Two bosons and an impurity in a one-dimensional trap

Two identical bosons A of mass 3 and an atom B of mass 1 move on a continuous line, each in a harmonic trap with ħ = ω = 1. Pairs repel by gδ(x − x′), with g(AA) = 0.5 and g(AB) = 10. E is the lowest level of odd parity of the internal motion, without the centre of mass's ½.

Bounds are rounded outwards (lower ones down, upper ones up). Gaps come from the printed numbers.

In mass-scaled coordinates this is a plane oscillator, where a pair of reduced mass μ makes a δ line of strength γ = g√μ: 0.5√(3/2) = 0.61237 for AA and 10√(3/4) = 8.6603 for AB. Each ordering fills a wedge of angle φ, with cos²φ = (3/2) × (3/4)/3² = 1/8 (69.295°) for AAB and cos²φ = (3/4) × (3/4)/1² = 9/16 (41.410°) for ABA. Free levels are 2, 4, 4, 6, 6, 6, 8, 8, …, and hard cores on all three pairs give 1 + 180°/69.295° in AAB, so 2 ≤ E ≤ 3.598.

In the free state with (1, 0) quanta along and across AA, √π V = 0.61237 + 2 × 8.6603 × 1/8 ≈ 2.777, so first order estimates 2 + 2.777/√π = 3.567.

Weinstein weakens each line by letting it act on only n Hermite modes. With G their free resolvent, each negative eigenvalue of 1/γ + G(ε) is a level lifted above ε. Take ε = 2.55 and the mode x exp(−x²/2), which leaves 1.05 for the motion across. On one line G = Γ(−0.275)/2Γ(0.225) = −0.56531. Between lines whose directions differ by θ, √π G = Σⱼ C(2j, j) 4⁻ʲ cos²ʲ⁻¹θ (cos²θ − 2j sin²θ)/(2j + 2 − ε):
AA and AB, θ = 69.295°: √(1/8) × [−1/0.55 − (13/16)/1.45 − (81/512)/3.45 − (205/8192)/5.45 − 0.00367/7.45 + …], so the whole series gives G = −0.48462
AB and the other AB, θ = 180° − 41.410°: −√(9/16) × [−1/0.55 − (5/32)/1.45 − (513/2048)/3.45 − 0.204/5.45 − 0.143/7.45 + …], so G = 0.87852.
On AA and the normalized sum of the AB modes (whose coupling to AA gains √2), 1/γ + G = [[1.63299 − 0.56531, −0.68536], [−0.68536, 0.11547 − 0.56531 + 0.87852]], with eigenvalues −0.0080 and 1.50. Of one free level under 2.55, none can stay, so E ≥ 2.55. At 2.6, [[1.162, −0.648], [−0.648, 0.461]] lifts zero of one, too few.

Rayleigh–Ritz with polynomials in each wedge's polar coordinates gives upper bounds. Gaps are relative to the shift from 2, about 0.563.
n | trial functions | lower | upper | gap | time
1 | 4 | 2.554 | 2.653 | 18% | 60 ms
2 | 12 | 2.5612 | 2.5653 | 0.73% | 70 ms
4 | 40 | 2.56277 | 2.56336 | 0.10% | 80 ms
8 | 84 | 2.56314 | 2.56329 | 0.027% | 0.12 s
16 | 180 | 2.563242 | 2.563277 | 0.0062% | 0.24 s
32 | 288 | 2.5632679 | 2.5632762 | 0.0015% | 0.54 s
So 2.5632679 ≤ E ≤ 2.5632762. Eight modes give 2.237 without AA (whose trial ⟨V⟩ is 0.261) and 2.274 without AB (whose trial ⟨V⟩ is 0.053).

The same methods enclose the other low levels of this symmetry.
level | free | bounds (lower at n = 8) | all cores hard
second | 4 | [4.51025, 4.51064] | 3 + 180°/69.295° ≈ 5.598 in AAB
third | 4 | [5.028735, 5.028740] | 1 + 360°/69.295° ≈ 6.195 in AAB
fourth | 6 | [6.47442, 6.47519] | 5 + 180°/69.295° ≈ 7.598 in AAB
fifth | 6 | [7.001247, 7.001262] | 3 + 360°/69.295° ≈ 8.195 in AAB
sixth | 6 | [7.531349, 7.531355] | 1 + 540°/69.295° ≈ 8.793 in AAB

Scaling all couplings:
g(AA), g(AB) | lower at n = 16 | upper
0.05, 1 | 2.1223750 | 2.1223755
0.25, 5 | 2.375764 | 2.375780
1, 20 | 2.808495 | 2.808541
5, 100 | 3.351047 | 3.351064